Bound states of a waveguide link with two leads

· · · · · ↑ ·
· · · · A B →
· C · · D E ·
F G H I J · ·
K L M N · · ·

The lettered columns are 5, 4, 4, 3, 3 and 5 wide, and the rows, from the top, 4, 3, 4 and 3 high. Each arrow continues its row or column to infinity. With hard walls, bound the eigenvalues λₙ of −∇² below the continuum.

Bounds are rounded outwards (lower ones down, upper ones up). Gaps and binding energies come from the printed numbers.

The leads are 4 and 5 wide, so the continuum's edge is π²/25 = 0.3947842. Hersch's method gives each shared border its own number p, and adds p∫ψ² over that border to the energy on one side and −p∫ψ² on the other, which changes nothing in total. Each piece then separates into intervals with these Robin coefficients at their ends (∞ at walls), and λ₁ is at least the lowest piece's level. The table gives each interval's two coefficients and its ground state, with rounded constants and coordinates measured within the piece, and adds up the exact levels, each rounded down.

piece | x ends: ground state | y ends: ground state | level ≥
A | (∞, −0.27): sin(0.247x) | (−0.01, ∞): sin(0.386(4−y)) | 0.060 + 0.149 = 0.209
B | (0.27, 0.64): sin(0.347(5−x) + 0.50) | (0.07, 0.43): cos(0.299y − 0.23) | 0.120 + 0.089 = 0.209
C | (∞, ∞): sin(πx/4) | (−0.66, ∞): sinh(0.631(3−y)) | 0.616 − 0.398 = 0.218
D | (∞, 0.23): sin(0.639x) | (−0.39, 0.01): cosh(0.445(3−y) + 0.022) | 0.408 − 0.199 = 0.209
E | (−0.23, ∞): sinh(0.136(5−x)) | (∞, −0.07): sin(0.475y) | −0.019 + 0.225 = 0.206
F | (∞, −0.22): sinh(0.111x) | (0.15, ∞): sin(0.470(4−y)) | −0.013 + 0.220 = 0.207
G | (0.22, 0.13): cos(0.277x − 0.67) | (0.14, 0.66): sin(0.360(4−y) + 0.50) | 0.076 + 0.129 = 0.205
H | (−0.13, 0.23): sinh(0.0658(4−x) + 0.29) | (0.13, ∞): sin(0.461(4−y)) | −0.005 + 0.212 = 0.207
I | (−0.23, 0.42): sinh(0.167(3−x) + 0.42) | (0.19, ∞): sin(0.486(4−y)) | −0.029 + 0.236 = 0.207
J | (−0.42, ∞): sinh(0.302(3−x)) | (∞, 0.39): sin(0.547y) | −0.092 + 0.299 = 0.207
K | (∞, −0.12): sin(0.211x) | (∞, −0.15): sin(0.405y) | 0.044 + 0.164 = 0.208
L | (0.12, 0.04): cos(0.191x − 0.56) | (∞, −0.14): sin(0.415y) | 0.036 + 0.172 = 0.208
M | (−0.04, 0.25): cos(0.181x + 0.22) | (∞, −0.13): sin(0.425y) | 0.032 + 0.180 = 0.212
N | (−0.25, ∞): sin(0.282(3−x)) | (∞, −0.19): sin(0.363y) | 0.079 + 0.131 = 0.210

The lead at B, with p = −0.64, has π²/16 − 0.64² ≥ 0.207 and the lead at B, with p = −0.43, has π²/25 − 0.43² ≥ 0.209. So λ₁ ≥ 0.205.

Cutting off a lead 1.5 widths down with a Robin wall of coefficient κ leaves a tail that costs at least its threshold minus κ². So λₙ is at least the smaller of that and the cut region's n-th level, which finite elements bound by Lehmann–Goerisch. The same functions, with tails that decay at the rate κ, give upper bounds. Binding is the edge minus the upper bound.

n | widest lead's κ | lower | upper | binding/edge | gap/binding
1 | 0.42 | 0.218310 | 0.218314 | 44.7% | 0.0023%
2 | 0.3532 | 0.269985 | 0.269993 | 31.6% | 0.0064%
3 | 0.2353 | 0.339362 | 0.339364 | 14.0% | 0.0036%

Neumann cuts at the arrows' tails (Robin ones in narrower leads) leave level 4 at or above 0.5009, so exactly three levels lie below the edge. The maps give the trial probabilities in percent (uncertified), with the sign of ψ, or ± where both signs matter.

n = 1, with under 1% in the leads:
 ·  ·  ·  · <1 <1
 ·  1  ·  · <1 <1
10 35 20  3 <1  ·
 5 15 10  1  ·  ·

n = 2, with 11% in the leads:
  ·   ·   ·   · +10 +59
  ·  <1   ·   ·  +5 +15
 <1  <1  <1  <1  <1   ·
 <1  <1  <1  <1   ·   ·

n = 3, with under 1% in the leads:
  ·   ·   ·   ·  <1  <1
  ·  <1   ·   ·  <1  <1
−19  −9 +23 +15  +1   ·
−10  −4 +13  +6   ·   ·